Bottom of the lowest band, from local energies, in a triclinic lattice with space group P1̄

A particle in the infinite continuum has H = −∇² + V, where

V = −0.4 C₁ + 0.3 C₂ − 0.2 C₃
C₁ = cos y
C₂ = cos z
C₃ = cos(x − y)

The coordinates are the phases bᵢ·r of the cell's reciprocal basis, so ∇² = ∂x² + 0.5∂x∂y + 0.25∂x∂z + 1.25∂y² + 0.75∂y∂z + 1.5∂z², with energies in units of ħ²b₁²/2m. Reciprocal vectors G = (h, j, l) have integer entries, and |G|² = h² + 0.5hj + 0.25hl + 1.25j² + 0.75jl + 1.5l². Bound the least energy E₀, which is measured from V's mean.

Bounds are rounded outwards (lower ones down, upper ones up). Percentages come from the printed numbers.

Term by term, V ≥ v = −(0.4×1 + 0.3×1 + 0.2×1) = −0.9. To improve on E₀ ≥ −0.9, write H = (∇ + ∇S)†·(∇ + ∇S) + ε, with S real and periodic. Here ε = V + ∇²S − |∇S|² is the local energy of exp(−S). The first term is nonnegative and annihilates exp(−S), so min ε ≤ E₀ ≤ max ε (Barta).

Build S from C₁, C₂ and C₃. Each symmetrized wave C below has −∇²C = tC, so its coefficient in ∇Cᵢ·∇Cⱼ is that in CᵢCⱼ times (tᵢ + tⱼ − t)/2.

wave | t | size at most
C₁ | 1.25 | 1
C₂ | 1.5 | 1
C₃ | 1.75 | 1
C₄ = cos x | 1 | 1
C₅ = cos(y − z) | 2 | 1
C₆ = cos(x − y + z) | 2.75 | 1
C₇ = cos(y + z) | 3.5 | 1
C₈ = cos(x − y − z) | 3.75 | 1
C₉ = cos(x − 2y) | 5 | 1
C₁₀ = cos 2y | 5 | 1
C₁₁ = cos 2z | 6 | 1
C₁₂ = cos(2x − 2y) | 7 | 1

C₁² = 1/2 + (1/2) C₁₀, so |∇C₁|² = 5/8 − (5/8) C₁₀
C₁C₂ = (1/2) C₅ + (1/2) C₇, so ∇C₁·∇C₂ = (3/16) C₅ − (3/16) C₇
C₁C₃ = (1/2) C₄ + (1/2) C₉, so ∇C₁·∇C₃ = (1/2) C₄ − (1/2) C₉
C₂² = 1/2 + (1/2) C₁₁, so |∇C₂|² = 3/4 − (3/4) C₁₁
C₂C₃ = (1/2) C₆ + (1/2) C₈, so ∇C₂·∇C₃ = (1/8) C₆ − (1/8) C₈
C₃² = 1/2 + (1/2) C₁₂, so |∇C₃|² = 7/8 − (7/8) C₁₂

For S = s₁C₁ + s₂C₂ + s₃C₃, ε has mean −0.625 s₁² − 0.75 s₂² − 0.875 s₃², and its terms include C₁ times −0.4 − 1.25 s₁, C₂ times 0.3 − 1.5 s₂ and C₃ times −0.2 − 1.75 s₃.

The coefficients −0.32, 0.2 and −4/35 would make ∇²S cancel V. Tuned for a term-by-term estimate, S = −0.32 C₁ + 0.2 C₂ − 0.11 C₃ gives
ε = −0.1045875 − 0.0075 C₃ − 0.0352 C₄ + 0.024 C₅ + 0.0055 C₆ − 0.024 C₇ − 0.0055 C₈ + 0.0352 C₉ + 0.064 C₁₀ + 0.03 C₁₁ + 0.0105875 C₁₂.
The waves add up to at most 0.2415 in size, so E₀ ≥ −0.347.

Tuned for the true minimum, S = −0.23 C₁ + 0.17 C₂ − 0.095 C₃ gives
ε = −0.062634375 − 0.1125 C₁ + 0.045 C₂ − 0.03375 C₃ − 0.02185 C₄ + 0.0146625 C₅ + 0.0040375 C₆ − 0.0146625 C₇ − 0.0040375 C₈ + 0.02185 C₉ + 0.0330625 C₁₀ + 0.021675 C₁₁ + 0.007896875 C₁₂.
Subdivision proves −0.252 ≤ ε ≤ 0.20 everywhere.

Since min ε is concave in S, it can be maximized numerically, and then proved by subdivision. The listed waves join S in order of their terms' sizes in the last ε above. The shortfall is measured from the upper end of −0.103107 ≤ E₀ ≤ −0.103106, which Ritz's method and a Schur complement give in 539 fully symmetric functions (the ground state is positive, so it has that symmetry).

waves in S | rounded coefficients of C₁, C₂, C₃ | E₀ ≥ | relative shortfall | time
C₁, C₂ and C₃ | −0.23, 0.17, −0.095 | −0.252 | 144% | 0.1 s
+ C₄, C₁₀ | −0.27, 0.17, −0.096 | −0.188 | 82% | 0.2 s
+ C₅, C₉, C₁₁ | −0.29, 0.19, −0.10 | −0.143 | 39% | 0.2 s
+ C₆, C₇, C₈, C₁₂ | −0.30, 0.19, −0.11 | −0.124 | 20% | 0.3 s
+ 12 more from the previous row's ε | −0.31, 0.20, −0.11 | −0.1079 | 4.6% | 0.7 s
+ 24 more from the previous row's ε | −0.31, 0.20, −0.11 | −0.10403 | 0.90% | 1.6 s

Add one wave to C₁, C₂ and C₃ and optimize again, for six of the nine others. C₄ with a rounded coefficient of −0.050 gives E₀ ≥ −0.207 (removing 30% of the shortfall), C₅ with 0.017 gives −0.221 (21%), C₇ with −0.010 gives −0.221 (21%), C₉ with 0.012 gives −0.208 (30%), C₁₀ with 0.013 gives −0.211 (28%) and C₁₁ with 0.0061 gives −0.225 (18%).

Second-order perturbation theory gives −0.4²×(1/2)/1.25 − 0.3²×(1/2)/1.5 − 0.2²×(1/2)/1.75 ≈ −0.10543, which is provably too low, by about 2.3% of |E₀|.